A one-dimensional mixture of three Bose gases and one Fermi gas with contact repulsion

Spinless particles fill an infinite line, with ħ = 1, total density 1 and pair potentials λc δ(x − x′). We bound the ground-state energy per particle, E, at λ = 0.05, 0.2, 1 and 10.

Species | Density | Mass | c with A | c with B | c with C | c with D
A (boson) | 0.7 | 1 | 4 | 1 | 2 | 4
B (boson) | 0.1 | 2 | 1 | 4 | 1 | 0
C (boson) | 0.1 | 0.5 | 2 | 1 | 4 | 6
D (fermion) | 0.1 | 2 | 4 | 0 | 6 | –

Bounds on E and e(γ) are rounded outwards (lower ones down, upper ones up). Gaps come from the printed numbers.

A Lieb–Liniger gas of density n, inverse mass μ and coupling g has the energy density μn³e(γ)/2, with γ = g/(μn). Here e rises from γ at weak coupling to π²/3, and is enclosed from its integral equation, at the unrounded γ. The lowest state of any symmetry is bosonic, so this is a lower bound for any set of species that share μ and g. Split H into such pieces, where the μ's of those that hold a species add to at most its 1/mass, and the g's of those that hold a pair to at most its λc. The pieces' energies add to a lower bound. Like fermions never meet, so their coupling counts as ∞.

λ | Piece | n | μ | g | γ | e(γ) ≥ | Energy
0.05 | ABC | 0.9 | 0.5 | 0.05 | 0.111 | 0.09619 | 0.01753
0.05 | ACD | 0.9 | 0.18 | 0.05 | 0.309 | 0.2420 | 0.01588
0.05 | AD | 0.8 | 0.32 | 0.1 | 0.391 | 0.2968 | 0.02431
0.05 | C | 0.1 | 1.32 | 0.1 | 0.758 | 0.5143 | 0.00034
So E ≥ 0.0580. Unused coupling: AD 0.05, BB 0.15, CD 0.25.
0.2 | ABC | 0.9 | 0.46 | 0.2 | 0.483 | 0.3555 | 0.0596
0.2 | ACD | 0.9 | 0.19 | 0.2 | 1.17 | 0.7194 | 0.0498
0.2 | AD | 0.8 | 0.308 | 0.38 | 1.54 | 0.8793 | 0.0693
0.2 | A | 0.7 | 0.042 | 0.02 | 0.680 | 0.4717 | 0.0034
0.2 | B | 0.1 | 0.04 | 0.6 | 150 | 3.203 | 0.0001
0.2 | C | 0.1 | 1.35 | 0.4 | 2.96 | 1.342 | 0.0009
0.2 | D | 0.1 | 0.002 | ∞ | ∞ | 3.289 | 3×10⁻⁶
So E ≥ 0.183. Unused coupling: AD 0.22, CD 1.
1 | ABC | 0.9 | 0.41 | 1 | 2.71 | 1.272 | 0.1901
1 | ACD | 0.9 | 0.22 | 1 | 5.05 | 1.777 | 0.1425
1 | AD | 0.8 | 0.275 | 1.64 | 7.45 | 2.091 | 0.1472
1 | A | 0.7 | 0.095 | 0.36 | 5.41 | 1.834 | 0.0299
1 | B | 0.1 | 0.09 | 3 | 333 | 3.250 | 0.0001
1 | C | 0.1 | 1.37 | 2 | 14.6 | 2.556 | 0.0018
1 | D | 0.1 | 0.005 | ∞ | ∞ | 3.289 | 8×10⁻⁶
So E ≥ 0.511. Unused coupling: AD 1.36, CD 5.
10 | ABC | 0.9 | 0.5 | 10 | 22.2 | 2.773 | 0.5054
10 | ACD | 0.9 | 0.497 | 10 | 22.4 | 2.775 | 0.5027
10 | AD | 0.8 | 0.0027 | 20 | 9260 | 3.288 | 0.0023
10 | C | 0.1 | 1.003 | 20 | 199 | 3.224 | 0.0016
10 | D | 0.1 | 0.0003 | ∞ | ∞ | 3.289 | 5×10⁻⁷
So E ≥ 1.012. Unused coupling: AD 10, BB 30, CD 50.

From above, a group of species shares one Lieb–Liniger wavefunction, with μ averaged over its particles and g over its pairs. Groups that overlap are independent, and add the mean field λc n n′ for each two of their species. Separate domains divide the line; n is then the density inside one, and its energy is weighted by its share.

λ | Group | Domain (share) | n | μ | g | γ | e(γ) ≤ | Energy
0.05 | A | 1 (1) | 0.7 | 1 | 0.2 | 0.286 | 0.2262 | 0.03879
0.05 | B | 1 (1) | 0.1 | 0.5 | 0.2 | 4.00 | 1.585 | 0.00040
0.05 | C | 1 (1) | 0.1 | 2 | 0.2 | 1.00 | 0.6393 | 0.00064
0.05 | D | 1 (1) | 0.1 | 0.5 | ∞ | ∞ | 3.290 | 0.00082
Mean field adds 0.02800, so E ≤ 0.0687.
0.2 | A | 1 (0.8) | 0.875 | 1 | 0.8 | 0.914 | 0.5965 | 0.1598
0.2 | C | 1 (0.8) | 0.125 | 2 | 0.8 | 3.20 | 1.404 | 0.0022
0.2 | B | 2 (0.2) | 0.5 | 0.5 | 0.8 | 3.20 | 1.404 | 0.0088
0.2 | D | 2 (0.2) | 0.5 | 0.5 | ∞ | ∞ | 3.290 | 0.0206
Mean field adds 0.0350, so E ≤ 0.227.
1 | AC | 1 (0.86) | 40/43 | 1.125 | 57/16 | 3.40 | 1.454 | 0.5662
1 | B | 2 (0.14) | 5/7 | 0.5 | 4 | 11.2 | 2.390 | 0.0305
1 | D | 2 (0.14) | 5/7 | 0.5 | ∞ | ∞ | 3.290 | 0.0420
So E ≤ 0.639.
10 | A | 1 (0.76) | 35/38 | 1 | 40 | 43.4 | 3.0073 | 0.8929
10 | B | 2 (0.11) | 10/11 | 0.5 | 40 | 88.0 | 3.1454 | 0.0650
10 | D | 2 (0.11) | 10/11 | 0.5 | ∞ | ∞ | 3.2899 | 0.0680
10 | C | 3 (0.13) | 10/13 | 2 | 40 | 26.0 | 2.8394 | 0.1680
So E ≤ 1.194.

Method | λ = 0.05 | λ = 0.2 | λ = 1 | λ = 10
E ≥, pieces of one species (0.03 s per λ) | 0.0406 | 0.124 | 0.326 | 0.531
E ≥, pieces of up to two species (0.1 s) | 0.0528 | 0.166 | 0.458 | 0.786
E ≥, pieces of up to three species (0.1 s) | 0.0580 | 0.183 | 0.511 | 1.012
E ≥, pieces of up to four species (0.1 s) | 0.0580 | 0.183 | 0.511 | 1.012
E ≤, all independent | 0.0687 | 0.237 | 0.887 | 6.132
E ≤, one group | 1.6450 | 1.645 | 1.645 | 1.645
E ≤, all apart | 0.1033 | 0.294 | 0.791 | 1.435
E ≤, best grouping | 0.0687 | 0.227 | 0.639 | 1.194
best gap/upper bound | 16% | 19% | 20% | 15%